Free energy of the Ashkin–Teller model on the square lattice

The infinite square lattice has a site at each integer (x,y). Bonds join sites that differ by (1,0) or (0,1). Each site has an arrow at 0, 1, 2 or 3 right angles. δᵢⱼ is 1 for parallel arrows, oᵢⱼ is 1 for opposite ones, and both are otherwise 0. The Boltzmann weight has a factor 2^δᵢⱼ · (4/3)^oᵢⱼ for each bond. Z sums these weights on a box of N sites with free boundaries. Bound p = lim (ln Z)/N, which is −βf per site.

Bounds are rounded outwards (lower ones down, upper ones up). Gaps and percentages come from the printed numbers.

The best product state found is uniform. By Gibbs–Bogoliubov, p is at least any state's entropy plus its mean log weight, here ln 4 + (1/2) ln 2 + (1/2) ln(4/3), so p ≥ 1.8767.

Order the sites by y, then x, and write the weight as a product of one factor W per site, which depends on that site and on a few earlier ones, its shield. Summing over the last site turns its W into a number R(shield), and so on backwards, so each site multiplies Z by between min R and max R. Moving a positive factor from some sites in one W to their translates in another leaves p unchanged, and can make R more even. Site 0 is the origin, and its shield is the first k of 1, 2, … = (−1,0), (0,−1), (1,−1), (2,−1), (3,−1), (−2,0), (4,−1), (−3,0). Shield states are listed up to rotations and reflections of all the spins together.

With nothing moved, only the sites that interact with site 0 matter.
W = 2^(δ₀₁ + δ₀₂) · (4/3)^(o₀₁ + o₀₂), so R(00) = 4 + 2 + 16/9 = 70/9, R(01) = 2×2 + 2×4/3 = 20/3, R(02) = 2×8/3 + 2 = 22/3.
Hence 20/3 ≤ e^p ≤ 70/9, and 1.897 ≤ p ≤ 2.052.

At k = 3, move factors from 1,2 to 0,3 and 2,3 to 1,0.
W = 2^(δ₀₁ + δ₀₂) · (4/3)^(o₀₁ + o₀₂) · (20/17)^(δ₀₃ − δ₁₂) · (28/27)^(δ₀₁ − δ₂₃) · (21/19)^(o₀₃ − o₁₂) · (34/33)^(o₀₁ − o₂₃), so R(000) = 4.000 + 2×0.820 + 1.659 = 7.299, R(001) = 7.022, R(002) = 7.210, R(010) = 7.292, R(011) = 7.015, R(012) = 7.242, R(013) = 2.013 + 2.146 + 1.333 + 1.522 = 7.014, R(020) = 7.280, R(021) = 7.052, R(022) = 7.232.
Hence, rounding outwards, 7.014 ≤ e^p ≤ 7.299, and 1.947 ≤ p ≤ 1.988.

Next, arbitrary moved factors are optimized for each side separately, the lower one by a local search. The upper bound is then the Markov entropy decomposition, which replaces the entropy per site by that of a site given its shield. Gaps are relative to Δ = p − 1.8767, the gain over uniformly random states, which is 0.0900 at the midpoint of the best bounds.
k | shield states | p ≥ | p ≤ | gap/Δ | time
2 | 3 | 1.897 | 2.052 | 172% | 0.07 s
3 | 10 | 1.949 | 1.987 | 42% | 0.08 s
4 | 36 | 1.961 | 1.972 | 12% | 0.1 s
5 | 136 | 1.9629 | 1.9717 | 9.8% | 0.1 s
6 | 528 | 1.9652 | 1.9682 | 3.3% | 0.4 s
7 | 2,080 | 1.9655 | 1.9679 | 2.7% | 2 s
8 | 8,256 | 1.96622 | 1.96713 | 1.0% | 30 s

Adding (1,−1) at k = 3 divides the gap by 4.1, while adding (3,−1) at k = 5 removes 20% of it. The Bethe approximation, 1.9617, lies 5.0% of Δ below the best lower bound. At k = 6, the upper bound is 2.052 with nothing moved, no better with one-site factors, 1.9695 with pairs, 1.9683 with triples and 1.9682 with four-site factors, as with all factors.

The local distribution that attains the k = 8 upper bound has, uncertified, ⟨δᵢⱼ⟩ = 0.391 and ⟨oᵢⱼ⟩ = 0.256, against 0.250 and 0.250 in the product state. With the weight (4/3)^(oᵢⱼ) changed to w^(oᵢⱼ), w = 80/63 gives p ≤ 1.94271 and w = 7/5 gives p ≤ 1.99264. As p is convex in ln w, with slope 2⟨oᵢⱼ⟩, chords to p ≥ 1.96622 prove 0.240 ≤ ⟨oᵢⱼ⟩ ≤ 0.271, averaged over bonds.